The magnetization curve of the spin-1 XX sawtooth chain with single-ion anisotropy

Each cell n ∈ ℤ has spins aₙ and bₙ of length 1 (ħ = 1), and

H = H₀ − h Sᶻ_total, with H₀ = Σₙ [aˣₙbˣₙ + aʸₙbʸₙ + bˣₙaˣₙ₊₁ + bʸₙaʸₙ₊₁ + 1.5 (aˣₙaˣₙ₊₁ + aʸₙaʸₙ₊₁) + (aᶻₙ)² + (bᶻₙ)²].

Bound M, the ground state's Sᶻ per cell, for h ≥ 0.

Bounds on energies, M and h are rounded outwards (lower ones down, upper ones up). Widths come from the printed bounds.

Let e(h) be the ground-state energy per cell. At h = 2.8, the translates of

K = aˣ₁bˣ₁ + aʸ₁bʸ₁ + bˣ₁aˣ₂ + bʸ₁aʸ₂ + 1.5 (aˣ₁aˣ₂ + aʸ₁aʸ₂) + 0.5 (aᶻ₁)² + 0.5 (aᶻ₂)² + (bᶻ₁)² − 1.4 aᶻ₁ − 1.4 aᶻ₂ − 2.8 bᶻ₁

add up to H. The lowest sectors of K begin at −1.828 for total Sᶻ = 0 (7 states), −3.555 for 1 (6), −4.2 for 2 (3) and −3.6 for 3 (1). So e(2.8) ≥ −4.2.

Below, L ≤ e comes in the same way from clusters of up to seven spins, with optimized weights. These are separate certificates, which are not printed, and L(2.8) = −3.96 improves on the bound from K. A matrix-product state with ⟨H₀⟩ ≤ ε and magnetization m (both rounded safely) gives e ≤ U = ε − hm, rounded up. Reversing all spins shows that M ≥ 0 for h > 0. A ground state at h is a trial state at h′, so (h′ − h)M ≤ U(h) − L(h′), and the best h′ on each side gives the last column. A cluster certificate proves M = 2 for h > 4.001.

h | ε | m | U | L | proved M
0 | −1.476 | 0 | −1.476 | −1.539 | within ±0.18
0.4 | −1.4503 | 0.0864 | −1.4848 | −1.547 | 0 to 0.35
0.8 | −1.3699 | 0.2207 | −1.5464 | −1.621 | 0.009 to 0.56
1.2 | −0.328 | 1.1445 | −1.7014 | −1.77 | 0.20 to 1.35
1.6 | −0.1447 | 1.2766 | −2.1872 | −2.256 | 1.04 to 1.47
2 | 0.0496 | 1.3847 | −2.7198 | −2.775 | 1.18 to 1.56
2.4 | 0.2702 | 1.4851 | −3.294 | −3.361 | 1.29 to 1.64
2.8 | 0.5231 | 1.5824 | −3.9076 | −3.96 | 1.41 to 1.74
3.2 | 0.8197 | 1.6812 | −4.5601 | −4.602 | 1.50 to 1.80
3.6 | 1.1911 | 1.7902 | −5.2536 | −5.30001 | 1.62 to 1.87
4 | 2.00001 | 2 | −5.99999 | −6.00001 | 1.74 to 2
4.4 | 2 | 2 | −6.8 | −6.8 | 2

The trial magnetization rises at every step of this grid until it saturates.

At h = 2, the rows 1.2 and 2.8 give (−1.77 + 2.7198)/0.8 ≤ M ≤ (−2.7198 + 3.96)/0.8. That interval depends on the cluster (a run of sites in the order a₁, b₁, a₂, …) as follows.

best of up to three clusters of each length, by the sum of both L | L(1.2) | L(2.8) | M(2) | width, as a part of saturation | time
a₁b₁a₂ | −1.985 | −4.2 | 0.91 to 1.86 | 48% | 0.05 s
a₁…b₂ | −1.984 | −4.20001 | 0.91 to 1.86 | 48% | 0.1 s
a₁…a₃ | −1.824 | −4.00001 | 1.11 to 1.61 | 25% | 0.1 s
a₁…b₃ | −1.822 | −4.00001 | 1.12 to 1.61 | 25% | 0.7 s
first table (up to 7 spins) | −1.77 | −3.96 | 1.18 to 1.56 | 19% | 2 s

The rounded table can't prove an exactly flat plateau, but it limits how wide one can be. A state of magnetization M has ⟨H₀⟩ ≥ L + hM for every row of the first table. To be a ground state it must lie at or below every trial energy, which is possible only between the fields listed here for chosen values of M.

M | ⟨H₀⟩ ≥ | lowest h | highest h
0 | −1.539 | 0 | (−1.3699 + 1.539)/0.2207 ≤ 0.77
1 | −0.57 | (−0.57 + 1.3699)/(1 − 0.2207) ≥ 1.02 | (−0.1447 + 0.57)/(1.2766 − 1) ≤ 1.54